Three lower bounds compared for a linear rotor in an axial field

(a) A linear rotor has H = L² + V with V = 9 cos²θ − cos³θ, in units of its rotational constant. E₀ is its lowest energy with L_z = 1. Bound E₀ by a solvable potential, by a factorization and by Temple's inequality.
(b) As in (a), with V = 9 cos²θ − 2 cos³θ.

Bounds are rounded outwards (lower ones down, upper ones up), and energy variances are rounded up. Gaps, percentages and ratios of misses come from the rounded numbers as printed.

(a) Writing ψ = f(θ) sin θ e^(iϕ) turns H into −∇² + V on f, where ∇²f = f″ + 3f′ cot θ, with weight sin³θ, and V gains the constant 2. With c = cos θ ∈ [−1, 1] and the constant 2 included, V = −c³ + 9c² + 2.

Without V, level n is n(n + 3). Since
  V − 2 = 9c² − c³ = c²(9 − c) ≥ 0
min–max gives E₀ ≥ 2.

For real W(θ), integrating ‖f′ + Wf‖² by parts gives H = A†A + U, with A = d/dθ + W and U = V + div W − W², where div W = W′ + 3W cot θ. As A†A ≥ 0, E₀ ≥ inf U, and a number lies under U if the difference can be written with no negative term. With W = (kc² + bc + a) sin θ, U = k²c⁶ + 2bkc⁵ + (2ak + b² − k²)c⁴ + (2ab − 2bk + 6k − 1)c³ + (a² − 2ak − b² + 5b + 9)c² + (−2ab + 4a − 2k)c − a² − b + 2, and inf U is largest near a = 0.0364, b = −1.48 and k = 0.123. For W = (c²/8 − 3c/2 + 1/25) sin θ,
  div W = 3c³/4 − 15c²/2 − 9c/100 + 3/2 and W² = −c⁶/64 + 3c⁵/8 − 3591c⁴/1600 − 51c³/200 + 2823c²/1250 − 3c/25 + 1/625
  U = c⁶/64 − 3c⁵/8 + 3591c⁴/1600 + c³/200 − 474c²/625 + 3c/100 + 4373/1250
  U − 41/12 = (c + 2/5)²[(c − 2/5)²[(1 − c)(23/64 − c/64) + 7939/5600] + (529/1120)(c − 12/23)²] + (39c/2500 + 1469/93750) ≥ 0
so E₀ ≥ 41/12 > 3.416.

Let E₁ be the next level in this sector. Without V, level n is n(n + 3). Since
  V − 2 = 9c² − c³ = c²(9 − c) ≥ 0
min–max gives E₁ ≥ 4 + 2 = 6. If E₁ ≥ ρ, then (H − E₀)(H − ρ) ≥ 0, so a state of mean energy η < ρ and variance σ² gives Temple's bounds η − σ²/(ρ − η) ≤ E₀ ≤ η.

For f = 1 − 2c²/3, (H − 4)f = 2c⁵/3 − 6c⁴ − c³ + 11c²/3 − 2/3. Averaging over the normalized measure, ⟨cⁿ⁺²⟩/⟨cⁿ⟩ = (n + 1)/(n + 5) and odd moments vanish, so ⟨c²⟩ = 1/5, ⟨c⁴⟩ = 3/35, ⟨c⁶⟩ = 1/21, ⟨c⁸⟩ = 1/33 and ⟨c¹⁰⟩ = 3/143. Then
  ‖f‖² = ⟨4c⁴/9 − 4c²/3 + 1⟩ = 4/105 − 4/15 + 1 = 27/35
  (f, (H − 4)f) = ⟨−4c⁷/9 + 4c⁶ + 4c⁵/3 − 76c⁴/9 − c³ + 37c²/9 − 2/3⟩ = 4/21 − 76/105 + 37/45 − 2/3 = −17/45
  ‖(H − 4)f‖² = ⟨4c¹⁰/9 − 8c⁹ + 104c⁸/3 + 152c⁷/9 − 43c⁶ − 74c⁵/9 + 193c⁴/9 + 4c³/3 − 44c²/9 + 4/9⟩ = 4/429 + 104/99 − 43/21 + 193/105 − 44/45 + 4/9 = 1298/4095
so η = 4 + (−17/45)/(27/35) = 853/243 and σ² = (1298/4095)/(27/35) − (119/243)² < 0.172. Thus E₀ ≥ 853/243 − 0.172/(6 − 853/243) > 3.441.

So 3.441 ≤ E₀ ≤ 3.511, a gap of 2.0% of the height above the bottom of the well. Numerically (uncertified) E₀ ≈ 3.5016. On the same scale the lower bounds 2.000, 3.416 and 3.441 miss it by 43%, 2.4% and 1.7%, and the upper by 0.27%. Here Temple's inequality comes 0.0856/0.0606 ≈ 1.4 times closer than the factorization.

(b) With c = cos θ ∈ [−1, 1] and the constant 2 included, V = −2c³ + 9c² + 2.

Without V, level n is n(n + 3). Since
  V − 2 = 9c² − 2c³ = c²(9 − 2c) ≥ 0
min–max gives E₀ ≥ 2.

With W = ac sin θ, U = a²c⁴ − 2c³ + (−a² + 5a + 9)c² + 2 − a, and inf U is largest near a = −1.33. For W = −(4c/3) sin θ,
  div W = 4/3 − 20c²/3 and W² = 16c²/9 − 16c⁴/9
  U = 16c⁴/9 − 2c³ + 5c²/9 + 10/3
  U − 133/40 = 16c⁴/9 − 2c³ + 5c²/9 + 1/120 = (16/9)c²(c − 9/16)² + (1/144)(c + 1)(1 − c) + 1/720 ≥ 0
so E₀ ≥ 133/40 = 3.325.

Without V, level n is n(n + 3). Since
  V − 2 = 9c² − 2c³ = c²(9 − 2c) ≥ 0
min–max gives E₁ ≥ 4 + 2 = 6.

For f = 1 + c/10 − 3c²/5, (H − 3)f = 6c⁵/5 − 28c⁴/5 − 11c³/10 + 18c²/5 + 3c/10 + 1/5. Averaging over the normalized measure, ⟨cⁿ⁺²⟩/⟨cⁿ⟩ = (n + 1)/(n + 5) and odd moments vanish, so ⟨c²⟩ = 1/5, ⟨c⁴⟩ = 3/35, ⟨c⁶⟩ = 1/21, ⟨c⁸⟩ = 1/33 and ⟨c¹⁰⟩ = 3/143. Then
  ‖f‖² = ⟨9c⁴/25 − 3c³/25 − 119c²/100 + c/5 + 1⟩ = 27/875 − 119/500 + 1 = 111/140
  (f, (H − 3)f) = ⟨−18c⁷/25 + 87c⁶/25 + 13c⁵/10 − 787c⁴/100 − 23c³/25 + 351c²/100 + 8c/25 + 1/5⟩ = 29/175 − 2361/3500 + 351/500 + 1/5 = 344/875
  ‖(H − 3)f‖² = ⟨36c¹⁰/25 − 336c⁹/25 + 718c⁸/25 + 524c⁷/25 − 3839c⁶/100 − 54c⁵/5 + 503c⁴/50 + 43c³/25 + 153c²/100 + 3c/25 + 1/25⟩ = 108/3575 + 718/825 − 3839/2100 + 1509/1750 + 153/500 + 1/25 = 3193/11375
so η = 3 + (344/875)/(111/140) = 9701/2775 and σ² = (3193/11375)/(111/140) − (1376/2775)² < 0.109. Thus E₀ ≥ 9701/2775 − 0.109/(6 − 9701/2775) > 3.452.

So 3.452 ≤ E₀ ≤ 3.496, a gap of 1.3% of the height above the bottom of the well. Numerically (uncertified) E₀ ≈ 3.4920. On the same scale the lower bounds 2.000, 3.325 and 3.452 miss it by 43%, 4.8% and 1.1%, and the upper by 0.11%. Here Temple's inequality comes 0.167/0.04 ≈ 4.2 times closer than the factorization.